Delsarte–Yudin bounds for 6 particles on the sphere S² with the attractive–repulsive power law r³ − 5r

N = 6 classical particles lie on the unit sphere in ℝ³, and r is the chord between two. The energy E sums r³ − 5r over all 15 pairs, and E₀ is its minimum. Particles may coincide.

Bounds, including those on the energy's second difference in N, are rounded outwards (lower ones down, upper ones up). Gaps and the slack on the trial come from the printed bounds.

Write r³ − 5r as f(t), with t = x·y = 1 − r²/2. The zonal polynomials of S² are P₁ = t, P₂ = (3t² − 1)/2, P₃ = (5t³ − 3t)/2, P₄ = (35t⁴ − 30t² + 3)/8, P₅ = (63t⁵ − 70t³ + 15t)/8, … By the addition theorem, each structure factor S_k = 1 + (1/3) Σ_pairs P_k(t) is a sum of squares. For h = Σ c_k P_k,
E = 18 c₀ − 3 h(1) + Σ_pairs (f − h) + 3 Σ_(k≥1) c_k S_k,
so E₀ ≥ 18 c₀ − 3 h(1) if h ≤ f and c₁, c₂, … ≥ 0. Numerically f = −3.47 − 0.114 P₁ + 1.71 P₂ + 0.541 P₃ + 0.289 P₄ + 0.183 P₅ + 0.127 P₆ + … The negative P₁ term rules out h = f.

Linear programs find h, and interval arithmetic proves h ≤ f. The dual optimum (uncertified) gives a particle w partners at each contact point t, and its first negative S_k shows the least degree worth trying next.
degree | t (w) with w ≥ 0.01 | f(t) | lower bound | next S_k ≤ −0.002 (k ≤ 30) | seconds
1 | 0.167 (5) | −4.303 | −64.55 | S₂ = −1.3 | 0.01
2 | 0.447 (5) | −4.095 | −61.43 | S₃ = −1.2 | 0.04
3 | −0.113 (1.8), 0.553 (3.2) | −4.139, −3.882 | −59.624 | S₁₀ = −0.020 | 0.04
10 | −0.116 (1.8), 0.252 (0.02), 0.553 (3.2) | −4.135, −4.286, −3.882 | −59.623 | – | 0.06

The best of 300 descents has, numerically, the point group C5v and 2 kinds of site (5 + 1). Its pairs lie at t = −0.339 (×5), 0.488 (×5), 0.509 (×5), where f = −3.799, −4.023, −3.981 (at the unrounded t). Its S_k start 2.1, 0.033, 0.23, 0.045, 0.76, 2.4. Its verified energy gives −59.623 ≤ E₀ ≤ −59.012. Random positions average −52.000, so the correlation energy (the amount that the upper bound saves) is 7.012. Relative to the correlation energy, the gap is 79% at degree 1, 34% at 2, 8.7% at 3 and 8.7% at 10.

A short certificate is exactly
h = −3.628 + 1.24 P₂ + 0.5 P₃,
with h ≤ f proved on 12 subintervals. It has h(1) = −1.888 against f(1) = 0, so E₀ ≥ −59.640. Its slack on the trial is 0.628. From unrounded values, the S_k supply 74.0% of that, including S₂ (19.7%) and S₃ (54.3%). The table shares out the rest, assigning the trial's pairs to the nearest local minimum of f − h.
t | P₂, P₃ | f | h | pairs | share of slack
−0.11 | −0.482, 0.162 | −4.142 | −4.145 | 5 | 23.1%
0.555 | −0.038, −0.405 | −3.877 | −3.878 | 10 | 2.9%

The same h gives E₀ ≥ −1.814N² + 0.944N for every N.
N | lower | upper
4 | −25.248 | −24.709
5 | −40.630 | −40.075
6 | −59.640 | −59.012
7 | −82.28 | −81.27
8 | −108.55 | −107.19
With the best bounds for 6, this puts E₀(7) − 2E₀(6) + E₀(5) between −4.9 and −2.0.